The N2–C4 spin correlation in formaldazine from energy bounds alone

Formaldazine, C₂H₄N₂, is the planar all-trans zigzag CH₂–N–N–CH₂, numbered 1 to 4 in that order. Its chain bonds lie in the yz plane at ±30° to +y, with the even atoms towards +z, and all its angles are 120°. Its bonds, and their symmetric copies, are C1–N2 = 1.27, N2–N3 = 1.37 and C–H = 1.09 Å. Ĥ is the Coulomb Hamiltonian of 4 π electrons (26 more are frozen) in 4 orbitals: π₁² π₂² of Hartree–Fock (RHF) in cc-pVDZ, and the 2 virtual π combinations closest to the STO-3G space. Its rounded integrals define a finite-basis problem, not the continuum one. Energies are in mEh, with totals counted from E(RHF) = −186.895 Eh. The Fock levels are π₁ −539 (36% each on N2 and N3), π₂ −380 (29% each on C1 and C4), π₃ 194 (36% each on C1 and C4) and π₄ 332 (29% each on N2 and N3). Percentages are uncertified weights of orbitals on atoms and, below, of vectors in excitations i → a of the RHF determinant (only the largest are listed).

ψ is the lowest of 12 ¹Ag states (in C₂h), and A is the N2–C4 spin correlation, the scalar product of the π spins on the two atoms, averaged over its C₂h images. Operators are projected on these states. Atomic orbitals are the valence STO-3G functions, projected on the active orbitals and Löwdin-orthogonalized. Enclose ⟨A⟩ in ψ from the concavity of the lowest energy of Ĥ + λA, using a sharp floor under the second level and these trial states, found anew at each λ in fixed orbitals: Ritz vectors in the Hartree–Fock determinant's Krylov spaces. Bounds are rounded outwards. Widths are taken from the printed bounds; other table entries, intermediate steps and diagnostics use unrounded values.

As exceptions, the worked example's bounds on ⟨A⟩, its δ, each λ* and ratios quoted in the text come from the printed numbers. The Ritz bound U is rounded up, and Temple's L down.

The RHF value is −0.000581. A's spectrum lies between A₋ = −0.75 and A₊ = 0.25. With ψ as a trial state, the lowest ¹Ag level of Ĥ + λA obeys E₀(λ) ≤ E₀(0) + λ⟨A⟩. So ⟨A⟩ is enclosed by a Ritz bound U ≥ E₀(0) and Temple's L = E − σ²/(β − E) ≤ E₀(±λ), where E and σ are a trial state's mean energy and spread. β is the second level (at λ = 0, 26% π₂² → π₃²) rounded down, and is proved by an untimed Cholesky factorization after lifting the lowest state. λ is in mEh.

Krylov 2 (2 functions) has U = −54.8. At λ = 200, L = −54.05 − 73.667²/(212 + 54.05) ≈ −74.5, so ⟨A⟩ ≥ (−74.5 + 54.8)/200 ≈ −0.10. At λ = −500, L = −85.75 − 111.14²/(436 + 85.75) ≈ −109.5, so ⟨A⟩ ≤ (−54.8 + 109.5)/500 ≈ 0.11.
λ | E | σ | β | L | ⟨A⟩
−2000 | −234.0 | 340 | 422 | −410.3 | ≤ 0.18
−1000 | −139.5 | 158 | 440 | −182.8 | ≤ 0.13
−500 | −85.7 | 111 | 436 | −109.5 | ≤ 0.11
−200 | −62.7 | 85.2 | 385 | −78.9 | ≤ 0.13
−100 | −57.9 | 77.1 | 349 | −72.6 | ≤ 0.18
0 | −54.8 | 71.4 | 306 | −69.0 | –
50 | −54.0 | 69.9 | 283 | −68.5 | ≥ −0.28
100 | −53.5 | 69.6 | 259 | −69.1 | ≥ −0.15
200 | −54.1 | 73.7 | 212 | −74.5 | ≥ −0.10
500 | −69.4 | 125 | 97 | −164.0 | ≥ −0.22
1000 | −183.0 | 336 | 42 | −685.9 | ≥ −0.64

Summed over excited states, the uncertified curvature −E₀″(0) is χ = 2×0.191²/366 (26% π₂² → π₃²) + 2×0.126²/627 (46% π₂ → π₄) + 2×0.0782²/802 (29% π₁ π₂ → π₃ π₄) + 2×0.0577²/957 (29% π₂² → π₄²) + … ≈ 0.000280. If the uncertainty δ = U − L(0) = 14.2 and χ stayed constant, ±λ would give a width of 2δ/λ + χλ, which is least, 0.18, at λ* = √(28.4/0.000280) ≈ 320. Of the actual 0.21, rounding aside, about 45% comes from the errors of L, 40% from curvature and the rest from the error of U. Upper bounds E cannot replace L: doing so at λ = ±50 would claim [0.0178, 0.0265], and miss the true 0.0312.

For each trial space, trying round λ in a range set by λ*, the excitation gap and A's spread, and with the width in units of 0.0318, the distance from RHF's −0.0006 to the uncertified true 0.0312:
trial | dimension | ms each | δ | λ* | best λ tried | lower | upper | width
RHF | 1 | <0.1 | 150 | 1000 | 500, −1000 | A₋ | 0.3 | 33
Krylov 2 | 2 | 0.1 | 14 | 320 | 200, −500 | −0.10 | 0.11 | 6.6
Krylov 4 | 4 | 0.2 | 0.14 | 32 | 20, −50 | 0.021 | 0.041 | 0.63

From Krylov 2 to Krylov 4, δ shrinks 100-fold and the width 10-fold. The RHF value, −0.0006, is first excluded by Krylov 4, and that proves that correlation in this space raises ⟨A⟩ by 0.021 to 0.042. ⟨A⟩ is positive, as Krylov 4 is the first to prove; RHF has it wrong.

Varying C1–N2, with new orbitals but λ kept near its best value above, Krylov 4 gives:
C1–N2 | RHF value | β − U | δ | λ | lower | upper
1.10 Å | −0.0003 | 554 | 0.036 | ±20 | 0.0094 | 0.0170
1.27 Å | −0.001 | 365 | 0.14 | 20, −50 | 0.021 | 0.041
1.40 Å | −0.001 | 260 | 0.42 | ±50 | 0.038 | 0.073
1.50 Å | −0.001 | 200 | 0.94 | 50, −100 | 0.055 | 0.107